Glauber dynamics of the Ising ferromagnet on the stack of kagome layers

Every site of the stack of kagome layers (each site has 4 in-plane bonds and 2 interlayer bonds) has a spin + or −. A configuration's weight has a factor 5/4 per bond with equal spins. At rate 1 each site is redrawn given the rest. Bound the generator's least nonzero decay rate Δ, for all large periodic systems whose sides are multiples of 6 cells.

All bounds and ranges are rounded outwards (lower limits down, upper ones up). The percentage width comes from the printed bounds.

Dobrushin's bound. A one-site difference between two coupled copies heals at rate 1. It spreads to a neighbour no faster than its influence, the total variation by which it changes that neighbour's law. So Δ ≥ 1 − Σ influence. Throughout, outside neighbours are treated as independent, even if shared or adjacent, which only adds cases. A site's law, as one neighbour (the partner) changes, with one row for each value of its odds:
other neighbours | odds +:− without the partner | P(+) if the partner is +, − | influence (decimals rounded up)
in-plane bond:
in-plane +++, interlayer ++ | 3125:1024 | 15625/19721, 625/881 | 0.0829
in-plane +++, interlayer +− | 125:64 | 625/881, 25/41 | 0.0997
in-plane +++, interlayer −− | 5:4 | 25/41, 1/2 | 9/82
in-plane ++−, interlayer −− | 4:5 | 1/2, 16/41 | 9/82
in-plane +−−, interlayer −− | 64:125 | 16/41, 256/881 | 0.0997
in-plane −−−, interlayer −− | 1024:3125 | 256/881, 4096/19721 | 0.0829
interlayer bond:
in-plane ++++, interlayer + | 3125:1024 | 15625/19721, 625/881 | 0.0829
in-plane ++++, interlayer − | 125:64 | 625/881, 25/41 | 0.0997
in-plane +++−, interlayer − | 5:4 | 25/41, 1/2 | 9/82
in-plane ++−−, interlayer − | 4:5 | 1/2, 16/41 | 9/82
in-plane +−−−, interlayer − | 64:125 | 16/41, 256/881 | 0.0997
in-plane −−−−, interlayer − | 1024:3125 | 256/881, 4096/19721 | 0.0829
Here 1 − (4·9/82 + 2·9/82) gives Δ ≥ 14/41.

Pairs. Minus the generator is a sum H of projectors hₓ = 1 − (conditional average over site x), which commute unless adjacent, so H² ≥ H + Σ{h,h′} over bonds. Also {h,h′} ≥ −c(h + h′), with c the two sites' maximal correlation given the rest. The largest distinct values:
bond | their odds without each other | joint weights | c²
in-plane | 5:4, 5:4 | [[25,16], [16,16]] | 144²/(41·32·41·32) = 81/6724
interlayer | 5:4, 5:4 | [[25,16], [16,16]] | 144²/(41·32·41·32) = 81/6724
So the largest c on each bond equals the largest influence, and this gains nothing on Dobrushin.

Clusters. A semidefinite program shares the products in H² among the bonds and the connected sets of k sites, so that each set's Σb{h,h′} + Σah is ≥ 0 for every boundary. Then Δ ≥ 1 − Σa, summed over the sets that contain a site.
k | shapes | boundary cases | Δ ≥ (each a constant) | Δ ≥ (each a depends on the neighbours) | unknowns in the latter | seconds
2 | 2 | 42 | 0.341 | 0.359 | 24 | 0.06
3 | 4 | 467 | 0.341 | 0.366 | 145 | 0.9
Without the positive products of non-neighbours, k = 3 gives 0.365.

Upper bound. Δ ≤ ⟨H²⟩/⟨H⟩ for any test function. Take Σεₓuₓ, with u = 1, −1 on +, − and ε of one sign. With dₓ = hₓuₓ, the ratio is 1 + 2Σ_bonds Re(ε*ε′)⟨dd′⟩/Σ_sites |ε|²⟨d²⟩. Each average lies between its extremes over all boundary conditions of a surrounding patch:
patch | ⟨d²⟩ | ⟨dd′⟩ in-plane | ⟨dd′⟩ interlayer | Δ ≤
12 sites (0.04 s) | 0.88 to 0.934 | −0.0986 to −0.0878 | −0.098 to −0.088 | 0.436
14 sites (0.06 s) | 0.888 to 0.931 | −0.0983 to −0.0891 | −0.0979 to −0.0889 | 0.427
20 sites (1 s) | 0.902 to 0.927 | −0.0971 to −0.0916 | −0.0971 to −0.0913 | 0.408
Per cell, the last is 1 + (−12·0.0916 − 6·0.0913)/(3·0.927). So 0.366 ≤ Δ ≤ 0.408, a width of 10% of the upper bound.